Bounds on Be₂Li⁹⁺ (equilateral triangle, R = 1.25 bohr) carried over from other molecules

Two electrons move in the continuum around fixed nuclei: Be(1), Be(2) and Li form an equilateral triangle of side R, where R = 1.25. In atomic units Ĥ = h₁ + h₂ + 1/r₁₂, with h = −∇²/2 − 4/r_Be(1) − 4/r_Be(2) − 3/r_Li. Energies omit the nuclear repulsion, 2·12/1.25 + 16/1.25 = 32. The point group is C2v, with Be(1) at (0, 0.63, −0.30), Be(2) at (0, −0.63, −0.30) and Li at (0, 0, 0.79). How well do certified results for other charges and sizes bound the energy E of its lowest singlet and triplet, with no new integral?

Bounds are rounded outwards (lower ones down, upper ones up), with L/κ and its weighted sum rounded down. Percentages come from the printed numbers.

Let another molecule have the certified lower bound L, and fit on some of these centres when enlarged κ times. Scaling gives κT − ΣZ/r + 1/r₁₂ ≥ L/κ with its charges Z, where T is the kinetic energy. Averaging over equivalent placings shares those charges out. From a library of solved molecules of comparable charge and size, a linear program picks some, with weights w that use no more repulsion than Ĥ has (Σw ≤ 1), and leave a share t = 1 − Σwκ ≥ 0 of T. If charges totalling z are still missing, they and tT are bounded like a hydrogenic atom, which costs z²/t for singlets and 5z²/(8t) for triplets. Then E is at least Σ wL/κ less that cost. Each row names a molecule, its charges and the centres that it is put on, and κ is the first two centres' distance here over that in the molecule (rounded up if irrational).

singlets of diatomics | L | κ | Z at Be(1) | Z at Li | L/κ | w
B₂⁸⁺ (5, 5) on Be(1), Li | −32.327 | 1.25/1.25 = 1 | 2.5 | 5 | −32.327 | 1/6
N₂¹²⁺ (7, 7) on Be(1), Be(2) | −62.137 | 1.25/1 = 1.25 | 7 | 0 | −49.710 | 5/14
N₂¹²⁺ (7, 7) on Be(1), Li | −62.137 | 1.25/1 = 1.25 | 3.5 | 7 | −49.710 | 13/42
weighted sum |  | 1 | 4 | 3 | −38.5279 | 5/6

No charge is missing, so E ≥ −38.5279.

singlets of up to three centres | L | κ | Z at Be(1) | Z at Li | L/κ | w
F₂¹⁶⁺ (9, 9) on Be(1), Be(2) | −110.990 | 1.25/0.6 = 25/12 | 9 | 0 | −53.276 | 2/55
Li₂He⁶⁺ (3, 3, 2) on Be(1), Be(2), Li | −15.419 | 1.25/1.5 = 5/6 | 3 | 2 | −18.503 | 37/55
B₃¹³⁺ (5, 5, 5) on Be(1), Be(2), Li | −46.156 | 1.25/1 = 1.25 | 5 | 5 | −36.925 | 1/11
C₃¹⁶⁺ (6, 6, 6) on Be(1), Be(2), Li | −60.498 | 1.25/1 = 1.25 | 6 | 6 | −48.399 | 0.2
weighted sum |  | 1 | 4 | 3 | −27.4214 | 1

No charge is missing, so E ≥ −27.4214. From above, the library's best singlet trial function for this shape, that of Li₂He⁶⁺ (3, 3, 2) on Be(1), Be(2), Li, with κ = 5/6, has T ≤ 7.499, 1/r₁₂ ≤ 0.908 and Σ1/r ≥ 3.460 at Be(1)/Be(2) and 1.529 at Li, so E ≤ 7.499/(5/6)² + (0.908 − 8·3.460 − 3·1.529)/(5/6) ≤ −26.832.

triplets of diatomics | L | κ | Z at Be(1) | Z at Li | L/κ | w
B₂⁸⁺ (5, 5) on Be(1), Li | −32.235 | 1.25/1.25 = 1 | 2.5 | 5 | −32.235 | 1/6
N₂¹²⁺ (7, 7) on Be(1), Be(2) | −62.065 | 1.25/1 = 1.25 | 7 | 0 | −49.652 | 5/14
N₂¹²⁺ (7, 7) on Be(1), Li | −62.065 | 1.25/1 = 1.25 | 3.5 | 7 | −49.652 | 13/42
weighted sum |  | 1 | 4 | 3 | −38.4739 | 5/6

No charge is missing, so E ≥ −38.4739.

triplets of up to three centres | L | κ | Z at Be(1) | Z at Li | L/κ | w
B₂⁸⁺ (5, 5) on Be(1), Be(2) | −34.001 | 1.25/1 = 1.25 | 5 | 0 | −27.201 | 0.15625
Li₂H⁵⁺ (3, 3, 1) on Be(1), Be(2), Li | −12.518 | 1.25/2 = 0.625 | 3 | 1 | −20.029 | 0.0625
Li₂He⁶⁺ (3, 3, 2) on Be(1), Be(2), Li | −15.049 | 1.25/1.5 = 5/6 | 3 | 2 | −18.059 | 0.09375
Be₃¹⁰⁺ (4, 4, 4) on Be(1), Be(2), Li | −28.469 | 1.25/1.25 = 1 | 4 | 4 | −28.469 | 0.6875
weighted sum |  | 1 | 4 | 3 | −26.7675 | 1

No charge is missing, so E ≥ −26.7675. From above, the library's best triplet trial function for this shape, that of Li₂He⁶⁺ (3, 3, 2) on Be(1), Be(2), Li, with κ = 5/6, has T ≤ 9.168, 1/r₁₂ ≤ 0.697 and Σ1/r ≥ 3.676 at Be(1)/Be(2) and 1.427 at Li, so E ≤ 9.168/(5/6)² + (0.697 − 8·3.676 − 3·1.427)/(5/6) ≤ −26.388.

Solving this system directly shows the losses. In brackets is each bound's distance from the direct upper bound, relative to the ionization energy (the ion's ground energy, from a separate trial function, less this level's upper bound: −14.149 + 26.986 = 12.837 for ¹A₁, −14.149 + 26.540 = 12.391 for ³B₂):

spin | direct enclosure | direct, without electron repulsion | carried lower bounds | carried upper bound
singlet | [−26.986283, −26.986113] | −28.324 (10%) | −38.5279 (90%), −27.4214 (3.4%) | −26.832 (1.2%)
triplet | [−26.5406097, −26.5405640] | −27.424 (7.1%) | −38.4739 (96%), −26.7675 (1.8%) | −26.388 (1.2%)

The carried bounds alone put the triplet at least 0.0645 above the singlet.